Is the CCSD density matrix that of any state? Diphosphane (H₂PPH₂) with P1–P2 at 3.3 Å, (10e, 10o)

The model geometry is C2h, with these bond lengths in Å: P1–P2 2.25; P1–H1, P1–H2, P2–H3, P2–H4 1.43. Angle: H1–P1–P2 93°. Dihedrals: H2–P1–P2–H3 −88°, H1–P1–P2–H3 180°. From there P1–P2 is set to 3.3 Å, the pieces moving rigidly. H is the Coulomb Hamiltonian of 10 electrons in the 10 natural orbitals of a ¹Ag CASSCF/cc-pVDZ solution, with 12 inner orbitals (5 ag, 1 bg, 1 au, 5 bu) kept full. This finite model is defined by its integrals in double precision, and its lower bounds say nothing about the continuum.

Orbitals (C2h labels; main atomic weights):
1 (bu): mixed; P 3p 49%, H 1s 44%
2 (ag): mixed; P 3p 50%, H 1s 44%
3 (au): mixed; H 1s 52%, P 3p 46%
4 (bg): mixed; H 1s 54%, P 3p 44%
5 (ag): σ(P1–P2); P 3p 100%
6 (bu): σ*(P1–P2); P 3p 99%
7 (au): mixed; P 3p 50%, H 1s 47%
8 (bg): mixed; P 3p 52%, H 1s 45%
9 (bu): σ*(P–P, P–H); H 1s 52%, P 3p 31%
10 (ag): σ*(P–H); H 1s 50%, P 3p 33%

The determinant Φ with occupations |2222200000⟩ lies at −683.7017 hartree. E is H's lowest singlet eigenvalue, in millihartree (mEh) from there, and −E will be called the correlation energy. Which positivity conditions do the CCSD moments break, and does that take the CCSD energy below E?

Energy bounds are rounded outwards (lower ones down, upper ones up), and the Hartree–Fock, MP2, CCSD and CCSD(T) energies towards E. The bounds' gaps, and the percentages that follow, come from the printed numbers.

⟨H⟩ is linear in the one- and two-electron density matrices (the moments), so its minimum under conditions that every state obeys is a lower bound, here certified in interval arithmetic. The minimizing moments are called the optimum. With annihilators a, occupations n = a†a and their total N, ⟨B†B⟩ ≥ 0 for any linear combination B of monomials aa (D), a†a† (Q) or a†a (G). For aaa (T1) or a†aa (T2), the three-electron terms cancel in ⟨B†B + BB†⟩ ≥ 0. The moments are spin-invariant, and obey the sum rules ⟨X(N − 10)⟩ = ⟨XS_z⟩ = 0 for X = 1 or a†a.

Full CI (4,936 ¹Ag functions) gives a state Ψ with the leading weights |2222200000⟩ 0.799, |2222020000⟩ 0.151, |2211201100⟩ 0.0042, |1122200011⟩ 0.0028, |2121201010⟩ 0.0023, |2211200011⟩ 0.0022. Ψ proves E ≤ −118.112 and is numerically exact, so a lower bound's gap to that is its own slack. MP2, CCSD (iterated from the CISD amplitudes) and CCSD(T) are floating-point values for the same H, on the restricted Hartree–Fock solution that Φ relaxes to. Its HOMO–LUMO gap is 0.29 hartree. In mEh from Φ, it lies at −0.067, MP2 at −69.716, CCSD at −118.015 and CCSD(T) at −118.093.

The CCSD moments are symmetrized matrix elements between its left (Λ) and right states. They obey the sum rules and give its energy, but since the two states differ, squares need not be positive. Like the optima, they are uncertified. In this selection, n with no arrow counts both spins, and S is an orbital's spin.
rounded mean of | Ψ | CCSD | DQG+T1+T2 | DQG
n₁ | 1.979 | 1.979 | 1.979 | 1.975
n₂ | 1.978 | 1.978 | 1.978 | 1.974
n₃ | 1.973 | 1.973 | 1.973 | 1.972
n₄ | 1.972 | 1.972 | 1.972 | 1.972
n₅ | 1.678 | 1.678 | 1.678 | 1.682
n₆ | 0.322 | 0.323 | 0.322 | 0.318
n₇ | 0.025 | 0.025 | 0.025 | 0.028
n₈ | 0.024 | 0.024 | 0.024 | 0.027
n₉ | 0.024 | 0.024 | 0.024 | 0.026
n₁₀ | 0.024 | 0.024 | 0.024 | 0.025
a†₆↑a†₆↓a₅↓a₅↑ | −0.364 | −0.364 | −0.364 | −0.362
a†₇↑a†₇↓a₄↓a₄↑ | −0.038 | −0.038 | −0.038 | −0.042
a†₈↑a†₈↓a₃↓a₃↑ | −0.036 | −0.036 | −0.036 | −0.042
S₃·S₄ | −0.006 | −0.006 | −0.006 | −0.007
S₇·S₈ | −0.005 | −0.005 | −0.005 | −0.002

An eigenvalue is the least value of a condition's mean square over B with coefficients of norm 1. For the CCSD moments:
condition | eigenvalue | its operator B
D | −0.00024 | 0.71 a₆↓a₆↑ − 0.32 a₇↓a₇↑ − 0.32 a₉↓a₉↑ − 0.32 a₁₀↓a₁₀↑ + 0.31 a₅↓a₅↑ + …
Q | −0.00021 | 0.76 a†₅↑a†₅↓ + 0.33 a†₆↑a†₆↓ − 0.28 a†₂↑a†₂↓ − 0.28 a†₁↑a†₁↓ − 0.27 a†₄↑a†₄↓ + …
G | −0.00058 | 0.40 a†₅↑a₆↑ + 0.40 a†₅↓a₆↓ − 0.29 a†₃↑a₈↑ − 0.29 a†₃↓a₈↓ − 0.29 a†₄↑a₇↑ + …
T1 | above −10⁻⁵ | –
T2 | −0.0025 | 0.50 a†₅↓a₆↓a₆↑ − 0.49 n₆↑a₅↑ − 0.49 n₆↓a₅↑ + 0.36 n₅↓a₅↑ − 0.12 n₇↓a₅↑ + …

CCSD violates D, for example on orbitals 5 [σ(P1–P2)] and 6 [σ*(P1–P2)]. Take B₁ = a₅↓a₅↑ and B₂ = a₆↓a₆↑.
rounded mean of | Ψ | CCSD
B₁†B₁ = n₅↑n₅↓ | 0.83647 | 0.83598
B₂†B₂ = n₆↑n₆↓ | 0.15840 | 0.15845
B₁†B₂ = a†₅↑a†₅↓a₆↓a₆↑ | −0.36381 | −0.36403
In the last column the cross term's size exceeds the Cauchy–Schwarz limit √(0.83598×0.15845) = 0.36395. For B = 7B₁ + 16B₂, ⟨B†B⟩ = 49×0.83598 + 256×0.15845 − 224×0.36403 = −0.01650, against 0.04399 in Ψ.

CCSD violates Q, for example on orbitals 5 [σ(P1–P2)] and 6 [σ*(P1–P2)]. Take B₁ = a†₆↑a†₆↓ and B₂ = a†₅↑a†₅↓.
rounded mean of | Ψ | CCSD
B₁†B₁ = (1−n₆↑)(1−n₆↓) = 1 − n₆↑ − n₆↓ + n₆↑n₆↓ | 0.83640 | 0.83592
B₂†B₂ = (1−n₅↑)(1−n₅↓) = 1 − n₅↑ − n₅↓ + n₅↑n₅↓ | 0.15832 | 0.15840
B₁†B₂ = a₆↓a₆↑a†₅↑a†₅↓ = a†₅↑a†₅↓a₆↓a₆↑ | −0.36381 | −0.36403
In the last column the cross term's size exceeds the Cauchy–Schwarz limit √(0.83592×0.15840) = 0.36388. For B = 3B₁ + 7B₂, ⟨B†B⟩ = 9×0.83592 + 49×0.15840 − 42×0.36403 = −0.00438, against 0.00526 in Ψ.

CCSD violates G, for example on orbitals 3 [mixed], 5 [σ(P1–P2)], 6 [σ*(P1–P2)] and 8 [mixed]. Take B₁ = a†₆↓a₃↓ and B₂ = a†₅↑a₈↑.
rounded mean of | Ψ | CCSD
B₁†B₁ = n₃↓(1−n₆↓) = n₃↓ − n₃↓n₆↓ | 0.827990 | 0.825642
B₂†B₂ = (1−n₅↑)n₈↑ = n₈↑ − n₅↑n₈↑ | 0.002228 | 0.000352
B₁†B₂ = a†₃↓a₆↓a†₅↑a₈↑ = a†₃↓a†₅↑a₈↑a₆↓ | −0.016658 | −0.017538
In the last column the cross term's size exceeds the Cauchy–Schwarz limit √(0.825642×0.000352) = 0.017048. For B = B₁ + 42B₂, ⟨B†B⟩ = 0.825642 + 1764×0.000352 − 84×0.017538 = −0.026622, against 3.358910 in Ψ.

The lower bounds L are:
conditions | L | gap over −E | seconds
DQ | −2317.503 | 1862% | 0.6
DQG | −125.086 | 5.9% | 1.1
DQG+T1 | −119.492 | 1.2% | 2.7
DQG+T1+T2 | −118.165 | 0.045% | 20
Each comes with an identity ⟨H⟩ − L = a sum of squares, which holds for any moments that obey the sum rules. Split by condition, the certificates found give, in mEh:
certificate | moments | D | Q | G | T1 | T2 | rounding | ⟨H⟩ − L
DQ | Ψ | 1090.427 | 1108.962 | – | – | – | 0.002 | 2199.391
DQ | CCSD | 1090.681 | 1108.806 | – | – | – | 0.001 | 2199.488
DQG | Ψ | 1.326 | 0.500 | 5.146 | – | – | 0.002 | 6.974
DQG | CCSD | 1.213 | 0.453 | 5.405 | – | – | 0.000 | 7.071
DQG+T1 | Ψ | 0.026 | 0.094 | 0.568 | 0.690 | – | 0.002 | 1.380
DQG+T1 | CCSD | 0.015 | 0.016 | 0.751 | 0.696 | – | −0.001 | 1.477
DQG+T1+T2 | Ψ | 0.002 | 0.001 | 0.028 | 0.003 | 0.019 | 0.000 | 0.053
DQG+T1+T2 | CCSD | −0.001 | 0.003 | 0.146 | 0.004 | −0.002 | 0.000 | 0.150

CCSD is at least 0.097 mEh above E (about 0.082% of −E), although no state has its moments. CCSD(T) is at least 0.019 mEh above E (about 0.016% of −E). MP2 is at least 48.396 mEh above E (about 41% of −E).